Two-mode Dicke model of 4 + 2 qubits with a diamagnetic term

Qubits with Pauli matrices X, Y, Z form groups of N = 4 and 2, and Σₛ sums over group s. They couple to two untruncated modes through q = a + a†, q′ = b + b† and yₛ = ΣₛXᵢ/√Nₛ. In units of a's quantum,
H = a†a + 4b†b + 0.25Σ₁Zᵢ + 2Σ₂Zᵢ + 0.1q² + 0.2qy₁ + 0.2qy₂ − 0.6q′y₁ + 0.2q′y₂.
Enclose the ground energy E over all spin sectors, and ⟨q²⟩.

Bounds and percentage ranges are rounded outwards (lower ends down, upper ends up), and product states' energies are rounded up. Gaps and percentage errors come from the printed numbers.

With |A|² = A†A, a†a = |a − a†|²/4 + q²/4 − 1/2, so the commuting coordinates x = (q, q′, y₁, y₂) have the potential xᵀKx/4, with K = [1.4, 0, 0.4, 0.4; 0, 4, −1.2, 0.4; 0.4, −1.2, 0, 0; 0.4, 0.4, 0, 0]. The qubits' splittings are Δ = 0.5, 4. If each group were an oscillator (Holstein–Primakoff), the squared frequencies would be the eigenvalues of diag(1, 4, 0.5, 4)(K + diag(0, 0, 0.5, 4)), so z⁴ − 33.65z³ + 302.99z² − 366.304z + 4.4288 = 0 and z ≈ 0.0122, 1.41, 14.5, 17.7. The unrounded roots estimate E as (Σ√z − 9.5)/2 − 5 ≈ −5.0917. A product state with ⟨X⟩ = 0, 0, and each mode in its best Gaussian state, gives E ≤ −4.9083. Ritz's method on 7440 permutation-symmetric states about it gives E ≤ −5.0467, a gain of C ≈ 0.138.

From below, subtract |A|²/4 for one operator A on each mode and each qubit, as if the ground state were a Gaussian in x.
For a: A = (a − a†) + 1.159q + 0.003q′ + 0.269y₁ + 0.077y₂. Its commutator leaves (1.159 − 1)/2 = 0.0795.
For b: A = 2(b − b†) + 0.006q + 1.989q′ − 0.558y₁ + 0.1y₂. Its commutator leaves (3.978 − 4)/2 = −0.011.
For a qubit of group 1: A = −icY + 0.802(X − y₁/√4) + (0.174q − 0.181q′ + 0.506y₁ + 0.005y₂)/√4. Its own X has the weight 0.802 + (0.506 − 0.802)/4 = 0.728, so c = 0.5/0.728 ≈ 0.68681 makes the commutator supply 0.25Z. In the sum over the group, Σ(X − y/√N)² = N − y² and its cross terms cancel, so the group costs 4(c² + 0.802²)/4 ≤ 1.115.
For a qubit of group 2: A = −icY + 2.005(X − y₂/√2) + (0.154q + 0.1q′ + 0.016y₁ + 1.999y₂)/√2. Its own X has the weight 2.005 + (1.999 − 2.005)/2 = 2.002, so c = 4/2.002 ≈ 1.9980, and the cost is 2(c² + 2.005²)/4 ≤ 4.0061.
Let W's rows be the linear forms in x that end each A. What is left of K is
K + diag(0, 0, 0.802², 2.005²) − WᵀW = [0.002691, 0.000683, 0.001069, 0.001441; 0.000683, 0.001109, −0.000959, 0.001874; 0.001069, −0.000959, 0.003187, 0.000573; 0.001441, 0.001874, 0.000573, 0.00807].
That is positive semidefinite, with the nonzero pivots 0.0027, 9.4e-4, 0.0011, 0.0014, so E ≥ 0.0795 − 0.011 − 1.115 − 4.0061 = −5.0526.

With more digits, and with parts of W left out:
restriction | lower bound | gap/C | time
no x in the modes' A (adiabatic) | −7.501 | 18 | 10 ms
W diagonal | −6.120 | 7.8 | 10 ms
no q or q′ in the qubits' A | −5.094 | 0.34 | 10 ms
no y in the modes' A | −5.616 | 4.1 | 10 ms
no restriction | −5.0488 | 0.015 | 10 ms
The oscillator estimate is too low by 31% to 33% of C.

Re-optimized squares give H + 0.05q² ≥ −5.0033 and H − 0.05q² ≥ −5.0989. Subtracting E ≤ −5.0467 and dividing shows 0.868 ≤ ⟨q²⟩ ≤ 1.044 in the ground state, where a's vacuum has 1.

With one thing changed, and C taken afresh in each row:
change | product state's ⟨X⟩ | its energy | oscillator estimate | E | gap/C
mode–qubit couplings × 0.25 | 0, 0 | −4.9083920 | −4.9154749 | [−4.9154490, −4.9154474] | 2.3e-4
× 0.5 | 0, 0 | −4.908392 | −4.938197 | [−4.937669, −4.937640] | 9.9e-4
× 0.75 | 0, 0 | −4.90839 | −4.98314 | [−4.97889, −4.97860] | 0.0041
× 1.5 | 0.883, −0.004 | −5.209 | unstable | [−5.379, −5.346] | 0.24
× 2 | 0.965, −0.009 | −5.937 | unstable | [−6.077, −6.023] | 0.63
each N × 4 | 0, 0 | −19.9083 | −20.0917 | [−20.0707, −20.0676] | 0.019
each N × 20 | 0, 0 | −99.9083 | −100.0917 | [−100.0850, −100.0827] | 0.013